He⁺ at 6 bohr from a metal, m = 1: from a local energy fitted at a few configurations to a proof

An electron is kept in z > 0 by a hard wall, and is at distance b from a nucleus B of charge 2, fixed on the z axis at z = 6. Its distance from B's mirror image A is a. The medium behind the wall gives each charge an image of −1 times that charge. E is the lowest level with angular momentum 1 about the z axis. In atomic units, without the constant Coulomb energy between A and B,
  H = −∇²/2 + V, with V = 2/a − 2/b − 1/(4z).
A large variational calculation gives E ≈ −0.378942 (computed), and the continuum for this symmetry starts at −0.03125. The task is to prove a lower bound without a basis set.

Use the prolate spheroidal coordinates λ = (a + b)/12 and μ = (a − b)/12, and let p = λ² − μ², so that λ ≥ 1, 0 ≤ μ ≤ 1 and V = −1/(24λμ) − 2μ/(3p). The lowest state is unique and has no nodes beyond those that its symmetry forces, so it is χ times a function of λ and μ, where χ = x + iy. As ∇²χ = 0, ∇²(χf) = χΔf, where Δf = ∇²f + 2∇χ·∇f/χ. Then
  |∇λ|² = (λ² − 1)/(36p), |∇μ|² = (1 − μ²)/(36p), ∇λ·∇μ = 0, Δλ = λ/(9p), Δμ = −μ/(9p).

The local energy of φ = χ exp(−S) is
  W = Hφ/φ = V + ΔS/2 − |∇S|²/2.
For any state ψ of this form, integration by parts gives ⟨ψ|H − W|ψ⟩ = ∫|∇ψ − ψ∇φ/φ|²/2 ≥ 0, so E ≥ inf W (Barta's inequality). Here S must be finite inside the region. It may have cusps, but no kink across a surface, which would add a delta function to W. It is easy to choose the coefficients that maximize the lowest W on a sample of configurations, but that proves nothing, since the optimum tends to push W down wherever it is not sampled. So minimize W numerically to find a counterexample, a simple configuration where W is lower, add it to the sample, and optimize again. The coefficients are rounded one at a time, optimizing the rest again. Rounding can lower W a little. The final bound is a round number just below inf W, and its gap to E comes from the printed numbers. Where W can diverge, the constraint is that its leading coefficient is not negative. Limits are for ε → 0⁺.

Take S = αλ + βμ + γ ln(λμ) + δμ²/(0.5 + λ) + η ln(λ), for which
  W = −(γ + η)(λ² − 1)/(72λ²p) − γ(1 − μ²)/(72μ²p) − 1/(24λμ) + η/(18p) + αλ/(18p) − (β + 12)μ/(18p) + δ(1 − μ²)/(36p(0.5 + λ)) − δμ²/(9p(0.5 + λ)) − δλμ²/(18p(0.5 + λ)²) + δμ²(λ² − 1)/(36p(0.5 + λ)³) − (γ/λ + η/λ + α − δμ²/(0.5 + λ)²)²(λ² − 1)/(72p) − (1 − μ²)(γ/μ + β + 2δμ/(0.5 + λ))²/(72p).
The last two terms of S were picked by scanning about 35 simple ones, with constants sized from the variational wave function. That scan already optimized S over all configurations, and proved E ≥ −0.407 with
  S = 4.3λ − 2.8μ − 0.4 ln(λμ) − 2.7μ²/(0.5 + λ) + 1.5 ln(λ).
Here the coefficients are found again from a sample, and the known optimum's gap to E sets how finely to round, and when to stop.

Begin with a sample of typical configurations, drawn at random from the variational wave function and moved to the nearest points of a coarse grid:
  λ = 1.2, μ = 0.5 (4.2 from B): W ≈ −0.35 + 0.056α − 0.0233β − 0.0386γ − 0.00776δ + 0.0431η − (0.0717α + 0.0597γ − 0.0062δ + 0.0597η)² − (0.0936β + 0.187γ + 0.055δ)²
  λ = 1.1, μ = 1 (on the axis, 0.60 from B): W ≈ −3.212 + 0.291α − 0.2646β − 0.01148γ − 0.4376δ + 0.2531η − (0.1179α + 0.1071γ − 0.04604δ + 0.1071η)²
  λ = 1.2, μ = 1 (on the axis, 1.2 from B): W ≈ −1.55 + 0.1515α − 0.1263β − 0.009645γ − 0.1953δ + 0.1166η − (0.1179α + 0.09821γ − 0.04078δ + 0.09821η)²
  λ = 1.4, μ = 1 (on the axis, 2.4 from B): W ≈ −0.724 + 0.081α − 0.0579β − 0.00709γ − 0.0793δ + 0.0508η − (0.118α + 0.0842γ − 0.0326δ + 0.0842η)²
  λ = 1.6, μ = 0.5 (6.6 from B): W ≈ −0.196 + 0.0385α − 0.012β − 0.0217γ − 0.00311δ + 0.0204η − (0.0968α + 0.0605γ − 0.00549δ + 0.0605η)² − (0.0672β + 0.134γ + 0.032δ)²
  λ = 1.6, μ = 1 (on the axis, 3.6 from B): W ≈ −0.453 + 0.057α − 0.0356β − 0.00543γ − 0.0438δ + 0.0302η − (0.118α + 0.0737γ − 0.0267δ + 0.0737η)²

Round 1. The best coefficients for the sample are about η = −4.5, δ = −7.2, γ = −0.8, β = 2.5 and α = 6.26, and the lowest W in it is then −0.293. That is above the computed E, so W must be lower somewhere else.
A counterexample is λ = 1, μ = 0.97 (between A and B, 0.18 from B), where
  W ≈ −10.985 + 0.94003α − 0.91183β − 0.014761γ − 1.5539δ + 0.94003η − (0.11785β + 0.1215γ + 0.15242δ)².
With these coefficients that is −1.220. Add it to the sample.

Round 2. The best coefficients for the sample are about η = −3, δ = −8.1, γ = −0.99, β = 3.4 and α = 5.24, and the lowest W in it is then −0.298. That is above the computed E, so W must be lower somewhere else.
A counterexample is λ = 1/ε + 1, μ = 0.007ε (far away), where
  W → −α²/72 − 125000γ²/441 − 125000γ/441 − 125/21.
With these coefficients that is −3.53. Add it to the sample.

Round 3. The best coefficients for the sample are about η = −3, δ = −8.1, γ = −0.97, β = 3.37 and α = 5.22, and the lowest W in it is then −0.297. That is above the computed E, so W must be lower somewhere else.
A counterexample is λ = 1/ε + 1, μ = 0.02ε (far away), where
  W → −α²/72 − 625γ²/18 − 625γ/18 − 25/12.
With these coefficients that is −1.45. Add it to the sample.

Round 4. The best coefficients for the sample are about η = −3, δ = −8, γ = −0.93, β = 3.2 and α = 5.24, and the lowest W in it is then −0.298. That is above the computed E, so W must be lower somewhere else.
A counterexample is λ = 1, μ = 0.9 (between A and B, 0.60 from B), where
  W ≈ −3.2042 + 0.2924α − 0.26316β − 0.017147γ − 0.40253δ + 0.2924η − (0.11785β + 0.13095γ + 0.14142δ)².
With these coefficients that is −0.923. Add it to the sample.

Round 5. The best coefficients for the sample are about η = 1.3, δ = −10, γ = −0.94, β = 4.36 and α = 2.27, and the lowest W in it is then −0.317. That is above the computed E, so W must be lower somewhere else.
A counterexample is λ = 1, μ = 0.8 (between A and B, 1.2 from B), where
  W ≈ −1.53 + 0.154α − 0.123β − 0.0217γ − 0.157δ + 0.154η − (0.118β + 0.147γ + 0.126δ)².
With these coefficients that is −0.707. Add it to the sample.

Round 6. The best coefficients for the sample are about η = 9.3, δ = −6.1, γ = −0.06, β = −0.22 and α = −3.8, and the lowest W in it is then −0.343. That is above the computed E, so W must be lower somewhere else.
A counterexample is λ = 501, μ = 0.0001 (3000 from B), where
  W ≈ −0.8317 + 0.0001109α − 0.00000000002213β − 5.533γ + 0.0000000002207δ + 0.000000166η − (0.1179α + 0.0002352γ − 0.000000000000004686δ + 0.0002352η)² − (0.0002352β + 2.352γ + 0.00000000009381δ)².
With these coefficients that is −0.719. Add it to the sample.

Round 7. The best coefficients for the sample are about η = 9.4, δ = −6.2, γ = −0.15, β = −0.029 and α = −3.84, and the lowest W in it is then −0.343. That is above the computed E, so W must be lower somewhere else.
A counterexample is λ = 1.1, μ = 0.8 (1.8 from B), where
  W ≈ −0.983 + 0.107α − 0.078β − 0.0179γ − 0.0922δ + 0.0932η − (0.0715α + 0.065γ − 0.0179δ + 0.065η)² − (0.0937β + 0.117γ + 0.0937δ)².
With these coefficients that is −0.494. Add it to the sample.

Round 8. The best coefficients for the sample are about η = 0.54, δ = −0.22, γ = −0.2, β = −5.6 and α = 5.54, and the lowest W in it is then −0.380.
A counterexample is λ = 1, μ = 0.05 (between A and B, 5.7 from B), where
  W ≈ −0.86675 + 0.055695α − 0.0027847β − 5.5556γ + 0.018271δ + 0.055695η − (0.11785β + 2.357γ + 0.0078567δ)².
With these coefficients that is −0.689. Add it to the sample.

Round 9. The best coefficients for the sample are about η = 2.9, δ = −1.3, γ = −0.34, β = −4.36 and α = 3.54, and the lowest W in it is then −0.388.
A counterexample is λ = 1, μ = 0.07 (between A and B, 5.6 from B), where
  W ≈ −0.642 + 0.0558α − 0.00391β − 2.83γ + 0.018δ + 0.0558η − (0.118β + 1.68γ + 0.011δ)².
With these coefficients that is −0.536. Add it to the sample.

Round 10. The best coefficients for the sample are about η = 3.9, δ = −1.9, γ = −0.31, β = −3.76 and α = 2.58, and the lowest W in it is then −0.394.
A counterexample is λ = 1.3, μ = 0.07 (7.4 from B), where
  W ≈ −0.4856 + 0.04286α − 0.002308β − 1.677γ + 0.008878δ + 0.0296η − (0.07541α + 0.05801γ − 0.0001141δ + 0.05801η)² − (0.09056β + 1.294γ + 0.007044δ)².
With these coefficients that is −0.480. Add it to the sample.

Round 11. The best coefficients for the sample are about η = 1.1, δ = −2.2, γ = −0.35, β = −3.1 and α = 4.61, and the lowest W in it is then −0.399.
A counterexample is λ = 6, μ = 0.02 (36 from B), where
  W ≈ −0.3476 + 0.009259α − 0.00003086β − 0.9645γ + 0.0001184δ + 0.001168η − (0.1162α + 0.01937γ − 0.0000011δ + 0.01937η)² − (0.01964β + 0.9819γ + 0.0001208δ)².
With these coefficients that is −0.433. Add it to the sample.

Round 12. The best coefficients for the sample are about η = 1.6, δ = −2.3, γ = −0.37, β = −3.06 and α = 4.26, and the lowest W in it is then −0.399.
A counterexample is λ = 2, μ = 0.06 (12 from B), where
  W ≈ −0.3572 + 0.0278α − 0.0008341β − 0.9645γ + 0.002719δ + 0.01129η − (0.1021α + 0.05105γ − 0.00005881δ + 0.05105η)² − (0.05885β + 0.9808γ + 0.002825δ)².
With these coefficients that is −0.417. Add it to the sample.

Round 13. The best coefficients for the sample are about η = 2.6, δ = −2.4, γ = −0.37, β = −3 and α = 3.46, and the lowest W in it is then −0.399.
A counterexample is λ = 1.2, μ = 0.92 (1.7 from B), where
  W ≈ −1.071 + 0.1123α − 0.0861β − 0.0114γ − 0.1183δ + 0.08644η − (0.1015α + 0.08455γ − 0.02972δ + 0.08455η)² − (0.05995β + 0.06516γ + 0.06489δ)².
With these coefficients that is −0.414. Add it to the sample.

Round 14. The best coefficients for the sample are about η = 1.5, δ = −2.8, γ = −0.39, β = −2.7 and α = 4.35, and the lowest W in it is then −0.403.
A counterexample is λ = 1.2, μ = 0.87 (2.0 from B), where
  W ≈ −0.889 + 0.0976α − 0.0708β − 0.0127γ − 0.0894δ + 0.0751η − (0.0946α + 0.0788γ − 0.0248δ + 0.0788η)² − (0.0703β + 0.0808γ + 0.072δ)².
With these coefficients that is −0.407. Add it to the sample.

Round 15. The best coefficients for the sample are about η = 1.3, δ = −2.6, γ = −0.42, β = −2.74 and α = 4.44, and the lowest W in it is then −0.404.
A counterexample is λ = 5, μ = 0.03 (30 from B), where
  W ≈ −0.2786 + 0.01111α − 0.00006667β − 0.6173γ + 0.0002009δ + 0.001689η − (0.1155α + 0.02309γ − 0.000003436δ + 0.02309η)² − (0.02356β + 0.7853γ + 0.000257δ)².
With these coefficients that is −0.408. Add it to the sample.

Round 16. The best coefficients for the sample are about η = 1.4, δ = −2.6, γ = −0.44, β = −2.72 and α = 4.36, and the lowest W in it is then −0.405.
No configuration is much lower now. With S = 4.36λ − 2.72μ − 0.44 ln(λμ) − 2.6μ²/(0.5 + λ) + 1.4 ln(λ), the inequality W ≥ −0.408, with its denominators cleared, was verified rigorously for all configurations by Bernstein subdivision. That proves E ≥ −0.408, which leaves a gap of 0.029 to the computed E. This bound is worse than the −0.407 that the scan had already proved. Without rounding, the lowest W in the sample could reach −0.404 (computed). So no coefficients can give more than about that, and the rest of the gap needs more terms.